Bottom of the lowest band, from local energies, in a base-centred orthorhombic lattice with space group Cccm

A particle in the infinite continuum has H = −∇² + V, where

V = −0.5 C₁ + 0.8 C₂
C₁ = cos x cos y
C₂ = sin x sin y cos z

The coordinates are the phases bᵢ·r of the conventional cell's reciprocal basis, so ∇² = ∂x² + 1.5∂y² + 2∂z², with energies in units of ħ²b₁²/2m. Reciprocal vectors G = (h, j, l) have integer entries with h + j even, and |G|² = h² + 1.5j² + 2l². Bound the least energy E₀, which is measured from V's mean.

Bounds are rounded outwards (lower ones down, upper ones up). Percentages come from the printed numbers.

Term by term V ≥ −(0.5×1 + 0.8×1) = −1.3, and subdividing the cell proves V ≥ v = −0.801. To improve on E₀ ≥ −0.801, write H = (∇ + ∇S)†·(∇ + ∇S) + ε, with S real and periodic. Here ε = V + ∇²S − |∇S|² is the local energy of exp(−S). The first term is nonnegative and annihilates exp(−S), so min ε ≤ E₀ ≤ max ε (Barta).

Build S from C₁ and C₂. Each symmetrized wave C below has −∇²C = tC, so its coefficient in ∇Cᵢ·∇Cⱼ is that in CᵢCⱼ times (tᵢ + tⱼ − t)/2.

wave | t | size at most
C₁ | 2.5 | 1
C₂ | 4.5 | 1
C₃ = cos 2x | 4 | 1
C₄ = cos 2y | 6 | 1
C₅ = cos 2z | 8 | 1
C₆ = cos 2x cos 2y | 10 | 1
C₇ = sin 2x sin 2y cos z | 12 | 1
C₈ = cos 2x cos 2z | 12 | 1
C₉ = cos 2y cos 2z | 14 | 1
C₁₀ = cos 2x cos 2y cos 2z | 18 | 1

C₁² = 1/4 + (1/4) C₃ + (1/4) C₄ + (1/4) C₆, so |∇C₁|² = 5/8 + (1/8) C₃ − (1/8) C₄ − (5/8) C₆
C₁C₂ = (1/4) C₇, so ∇C₁·∇C₂ = −(5/8) C₇
C₂² = 1/8 − (1/8) C₃ − (1/8) C₄ + (1/8) C₅ + (1/8) C₆ − (1/8) C₈ − (1/8) C₉ + (1/8) C₁₀, so |∇C₂|² = 9/16 − (5/16) C₃ − (3/16) C₄ + (1/16) C₅ − (1/16) C₆ + (3/16) C₈ + (5/16) C₉ − (9/16) C₁₀

For S = s₁C₁ + s₂C₂, ε has mean −0.625 s₁² − 0.5625 s₂², and its terms include C₁ times −0.5 − 2.5 s₁ and C₂ times 0.8 − 4.5 s₂.

The coefficients −0.2 and 8/45 would make ∇²S cancel V. Tuned for a term-by-term estimate, S = −0.2 C₁ + 0.18 C₂ gives
ε = −0.043225 − 0.01 C₂ + 0.005125 C₃ + 0.011075 C₄ − 0.002025 C₅ + 0.027025 C₆ − 0.045 C₇ − 0.006075 C₈ − 0.010125 C₉ + 0.018225 C₁₀.
The waves add up to at most 0.13468 in size, so E₀ ≥ −0.1780.

Tuned for the true minimum, S = −0.19 C₁ + 0.17 C₂ gives
ε = −0.03881875 − 0.025 C₁ + 0.035 C₂ + 0.00451875 C₃ + 0.00993125 C₄ − 0.00180625 C₅ + 0.02436875 C₆ − 0.040375 C₇ − 0.00541875 C₈ − 0.00903125 C₉ + 0.01625625 C₁₀.
At (0, π/2, 0), ε ≈ −0.0831, and subdivision proves −0.0892 ≤ ε ≤ 0.036 everywhere.

Since min ε is concave in S, it can be maximized numerically, and then proved by subdivision. The listed waves join S in order of their terms' sizes in the last ε above. The shortfall is measured from the upper end of −0.0423233 ≤ E₀ ≤ −0.0423232, which Ritz's method and a Schur complement give in 673 fully symmetric functions (the ground state is positive, so it has that symmetry).

waves in S | rounded coefficients of C₁, C₂ | E₀ ≥ | relative shortfall | time
C₁ and C₂ | −0.18, 0.17 | −0.0845 | 99.7% | 0.1 s
+ C₆, C₇ | −0.19, 0.17 | −0.0738 | 74% | 0.2 s
+ C₄, C₉, C₁₀ | −0.20, 0.18 | −0.0507 | 20% | 2.2 s
+ C₃, C₅, C₈ | −0.20, 0.18 | −0.0449 | 6.1% | 0.4 s
+ 10 more from the previous row's ε | −0.20, 0.18 | −0.04296 | 1.5% | 4.5 s
+ 20 more from the previous row's ε | −0.20, 0.18 | −0.042348 | 0.059% | 0.97 s

Second-order perturbation theory gives −0.5²×(1/4)/2.5 − 0.8²×(1/8)/4.5 ≈ −0.04278, which is provably too low, by about 1.1% of |E₀|.

Scale V by λ, and compare the first row's bound and relative shortfall with those of the Schur complement on the 4 functions of least t, which lowers λV among the rest to a floor proved afresh for each λ. Barta's bounds use the unrounded coefficients.

λ | E₀ at most | floor of λV | rounded coefficients in S | Barta | Schur
0.25 | −0.002671794 | −0.201 | −0.050, 0.044 | −0.00570 (113%) | −0.002671805 (0.00041%)
1 | −0.0423232 | −0.801 | −0.18, 0.17 | −0.0845 (99.7%) | −0.042334 (0.026%)
4 | −0.5970 | −3.21 | −0.50, 0.54 | −0.900 (51%) | −0.6055 (1.4%)
16 | −5.36 | −12.9 | −0.89, 1.5 | −6.54 (22%) | −9.10 (70%)

Barta's bound is the higher only at λ = 16.